The best order of 9 unequal ions on a ring

9 classical particles move on a circle of radius 1: 3 of kind A (charge q = 3), 4 of kind B (charge q = 4) and 2 of kind C (charge q = 9). A pair at chord distance r adds qq′/r. Find the order in the ground state, and enclose its energy E₀.

Bounds, including the cost of other orders, are rounded outwards (lower ones down, upper ones up), and the closest rival's energy down and its slack up. Percentages come from the printed bounds.

Clusters first. Each pair is best off diametrically opposite, which gives AA 3 × 4.5, AB 12 × 6, AC 6 × 13.5, BB 6 × 8, BC 8 × 18, CC 1 × 40.5. So E₀ ≥ 399. The sum of a triple's three such pair energies has the minimum (certified as below) AAA 15.588 (×1), AAB 19.019 (×12), AAC 35.587 (×6), ABB 23.051 (×18), ABC 42.503 (×24), ACC 75.937 (×3), BBB 27.713 (×4), BBC 50.162 (×12), BCC 87.046 (×4). Each pair lies in 7 triples, and dividing the total by 7 gives E₀ ≥ 454.44. The 126 clusters of 4, divided by 21, give 498.28. The 126 clusters of 5, divided by 35, give 535.06.

In a fixed cyclic order a pair's angle θ stays between 0 and 2π, and with r = 2 sin(θ/2) its energy has a second derivative of at least (1/8)qq′. Under shifts δ with Σqδ = 0, the pairs' Taylor terms ½ × (1/8)qq′(δ − δ′)² add up to (43/16)Σqδ², as Σq = 43. So trial angles with net torques G (per radian) bound their whole order by E ≥ E_trial − Σ (4/43)G²/q. Take ABACABBBC at 0, 33.51, 67, 112.7, 158.32, 191.71, 227.88, 264.57, 314.23 degrees. For each later particle, a row gives the distance, the pair energy and the torque on that particle, each calculated from the angles.
A₁ | 0.5766, 20.8131106, 34.5663 | 1.1039, 8.1531046, 6.159 | 1.6649, 16.217424, 5.3976 | 1.9643, 4.581756, 0.4387 | 1.9896, 6.0314647, −0.3093 | 1.8279, 6.5647605, −1.4573 | 1.4796, 8.1102204, −3.6879 | 0.7778, 34.7148318, −41.1208
B₂ | 0.5762, 20.8251838, 34.6082 | 1.2747, 28.2416403, 17.0722 | 1.7725, 6.7701445, 1.7693 | 1.9639, 8.146982, 0.7844 | 1.9843, 8.0633174, −0.5082 | 1.8047, 8.8656437, −2.1172 | 1.2759, 28.2148575, −17.0287
A₃ | 0.7766, 34.7651497, 41.2507 | 1.4304, 6.2919026, 3.0743 | 1.7717, 6.7732365, 1.7739 | 1.9722, 6.0845002, 0.5124 | 1.9765, 6.0712252, −0.4691 | 1.6656, 16.2108353, −5.3883
C₄ | 0.7754, 34.8228506, 41.3999 | 1.2723, 28.2954111, 17.1595 | 1.6885, 21.321093, 6.768 | 1.94, 18.556306, 2.3245 | 1.9648, 41.2255057, −3.919
A₅ | 0.5746, 20.8857702, 34.819 | 1.1409, 10.5184381, 7.5727 | 1.5999, 7.500501, 2.8132 | 1.956, 13.8039067, 1.4727
B₆ | 0.6209, 25.7709065, 39.4581 | 1.1877, 13.4716366, 9.1262 | 1.7536, 20.5289468, 5.629
B₇ | 0.6295, 25.4179638, 38.3274 | 1.3685, 26.3069832, 14.0193
B₈ | 0.8399, 42.8645588, 46.32
particle | G | slack
A₁ | 0.0137 | 5.8×10⁻⁶
B₂ | −0.0137 | 4.4×10⁻⁶
A₃ | 0.0133 | 5.5×10⁻⁶
C₄ | −0.0124 | 1.6×10⁻⁶
A₅ | 0.0046 | 6.6×10⁻⁷
B₆ | 0.0142 | 4.7×10⁻⁶
B₇ | −0.001 | 2.3×10⁻⁸
B₈ | −0.0029 | 2.0×10⁻⁷
C₉ | −0.0158 | 2.6×10⁻⁶
The rows' pair energies sum to 105.1866726 + 109.1277692 + 76.1968495 + 144.2211664 + 52.708616 + 59.7714899 + 51.724947 + 42.8645588. The minimum for ABACABBBC is therefore in [641.802043, 641.802070].

trial for ABACABBBC | lower | upper | gap/E₀
equal spacing | 537 | 650 | 18%
equilibrium rounded to 5° | 615 | 644 | 4.5%
equilibrium rounded to 1° | 641.09 | 641.85 | 0.12%
equilibrium rounded to 0.1° | 641.8005 | 641.8022 | 0.00026%
Measured from the final upper bound, the cluster bounds leave 38%, 29%, 22% and 17%.

The closest rival, ABBACABBC, taken at 0, 33.39, 69.46, 102.83, 148.45, 194.18, 227.76, 264.58, 314.31, has the torques −0.0007, −0.0081, 0.0014, 0.0119, −0.0112, −0.01, 0.0214, −0.0057, 0.001, so it can't go below its energy less its slack, 641.80606 − 0.00003 = 641.80603. Certifying all 76 orders (up to rotation and reflection) at their equilibria, in interval arithmetic, took 0.2 s. The table has the lowest 14 and the highest two.
rank | order | spacings, each to the nearest degree | E, at least
1 | ABACABBBC | 34, 33, 46, 46, 33, 36, 37, 50, 46 | 641.802067
2 | ABBACABBC | 33, 36, 33, 46, 46, 34, 37, 50, 46 | 641.80606
3 | ABBBACABC | 33, 36, 36, 33, 46, 46, 34, 50, 46 | 641.8853
4 | AACABBBBC | 31, 46, 46, 33, 36, 36, 37, 50, 46 | 641.8863
5 | ABBACBABC | 33, 36, 33, 46, 50, 33, 33, 50, 46 | 641.968
6 | ABACBABBC | 34, 34, 46, 49, 33, 33, 37, 50, 46 | 641.999
7 | AABCABBBC | 30, 33, 49, 46, 33, 36, 37, 50, 46 | 642.002
8 | AABCBBBAC | 30, 33, 50, 50, 37, 36, 33, 46, 45 | 642.006
9 | ABABCABBC | 33, 33, 33, 49, 46, 34, 37, 50, 46 | 642.008
10 | ABABCBBAC | 33, 33, 33, 49, 50, 37, 34, 46, 46 | 642.011
11 | AAACBBBBC | 30, 30, 45, 50, 37, 36, 37, 50, 45 | 642.041
12 | AABBCABBC | 30, 33, 37, 50, 46, 34, 37, 50, 45 | 642.045
13 | ABBBBACAC | 33, 36, 36, 36, 33, 46, 47, 47, 46 | 642.045
14 | AABBCBBAC | 30, 33, 37, 50, 50, 37, 34, 46, 45 | 642.051
75 | AAABBBCCB | 29, 29, 32, 36, 37, 50, 66, 50, 33 | 644.08
76 | AAABBCCBB | 29, 29, 32, 36, 50, 66, 50, 36, 32 | 644.15
The first equilibrium's energy is at most 641.802068. So 641.802067 ≤ E₀ ≤ 641.802068, and the ground state is ABACABBBC. Any inequivalent order costs at least 0.0039 more, about 0.00061% of E₀.